Effective mass along ∇z from the ground state's density, in a body-centred tetragonal lattice with space group I4mm

In the infinite continuum, H = −∇² + (∇²√ρ)/√ρ has ground state √ρ, where

ρ = 1 + 0.35 C₁ − 0.35 C₂
C₁ = cos x cos z + cos y cos z
C₂ = sin 2z

The coordinates are the phases of the reciprocal basis vectors, in which ∇² = ∂x² + ∂y² + 1.5∂z². For small k along ∇z the lowest band is φ|k|². Bound φ = m/m*, which is also a mean-field condensate's superfluid fraction at this density.

Bounds are rounded outwards (lower ones down, upper ones up). Percentages come from the printed numbers.

For periodic u, the state √ρ exp(iκ(z + u)) has energy κ²J, where J = ⟨ρ|∇(z + u)|²⟩ is a mean over the cell. The best u is exact to order κ², so φ = min J/1.5. Subdividing the cell proves 0.09 ≤ ρ ≤ 1.91, so φ ≥ 0.09. By Cauchy–Schwarz, any conserved current also gives a lower bound. A uniform one gives φ ≥ 1/⟨1/ρ⟩ ≥ 0.82, and straight streamlines (Leggett) the mean of each line's harmonic mean, φ ≥ 0.84. At fixed z, ρ averages to 1 − 0.35 sin 2z, so the best u(z) gives the harmonic mean of that, φ ≤ 0.94.

Any u has a residual r = ∇·ρ∇(z + u), and correcting it would lower J by exactly ⟨r (−∇·ρ∇)⁻¹ r⟩. Replacing ρ there by its extremes puts the minimum between J − R/0.09 and J − R/1.91, where R = ⟨r (−∇²)⁻¹ r⟩. These eight waves are needed, with −∇²f = tf:

wave | t | mean square
f₁ = cos x sin z + cos y sin z | 2.5 | 1/2
f₂ = cos 2z | 6 | 1/2
f₃ = cos x cos z + cos y cos z | 2.5 | 1/2
f₄ = sin 2z | 6 | 1/2
f₅ = cos x cos y sin 2z | 8 | 1/8
f₆ = cos 2x sin 2z + cos 2y sin 2z | 10 | 1/2
f₇ = cos x cos 3z + cos y cos 3z | 14.5 | 1/2
f₈ = sin 4z | 24 | 1/2

∇z·∇C₁ = −1.5 f₁ and ∇z·∇C₂ = 3 f₂. So u = 0 has r = −0.525 f₁ − 1.05 f₂ and R = 0.525²×(1/2)/2.5 + 1.05²×(1/2)/6 ≈ 0.1470, giving −0.09 ≤ φ ≤ 0.95, which gains nothing from below. Next vary u in f₁ and f₂.

−∇·(C₁∇f₁) = (3/2) f₄ + 4 f₅ + (5/4) f₆
−∇·(C₂∇f₁) = −(1/4) f₃ − (11/4) f₇
−∇·(C₁∇f₂) = (3/2) f₃ + (9/2) f₇
−∇·(C₂∇f₂) = 6 f₈

With coefficients c₁ and c₂, J = 1.5 + 0.525 c₁ + 1.05 c₂ + 1.25 c₁² + 3 c₂². Near its minimum, u = −0.21 f₁ − 0.18 f₂ has J ≈ 1.353 and
r = 0.03 f₂ + 0.112875 f₃ + 0.11025 f₄ + 0.294 f₅ + 0.091875 f₆ + 0.485625 f₇ − 0.378 f₈.
Then R ≈ 0.0165 (its largest parts being 49% from f₇, 18% from f₈ and 15% from f₃), so 0.77 ≤ φ ≤ 0.90. The best u has the symmetry of ∇z·∇ρ, and all such waves up to a cutoff give:

symmetrized waves in u | J/1.5 ≤ | φ ≥ | φ ≤ | width/(1 − φ) | time
6 with t ≤ 6 | 0.900 | 0.802 | 0.896 | 83% | 0.9 ms
16 with t ≤ 10.5 | 0.899 | 0.809 | 0.895 | 76% | 0.9 ms
39 with t ≤ 24 | 0.889 | 0.874 | 0.889 | 13% | 6 ms
90 with t ≤ 42.5 | 0.8874 | 0.8833 | 0.8872 | 3.4% | 2 ms
203 with t ≤ 80 | 0.88678 | 0.88612 | 0.88675 | 0.56% | 8 ms
452 with t ≤ 146 | 0.88669 | 0.88655 | 0.88668 | 0.11% | 24 ms
664 with t ≤ 186.5 | 0.886668 | 0.886637 | 0.886666 | 0.026% | 55 ms

So 1.127820 ≤ m*/m ≤ 1.127858. Second order in ρ − 1 gives 1 − 0.1470/1.5, which is provably too high, by about 14% of 1 − φ. Along ∇x, φ lies in [0.986, 0.987], so that direction is lighter.

Changing the modulation gives:

ρ | second order | certified φ
1 + 0.175 C₁ − 0.175 C₂ | 0.976 | [0.974, 0.975]
1 − 0.35 C₂ | 0.939 | [0.936, 0.937]
1 + 0.35 C₁ | 0.963 | [0.961, 0.962]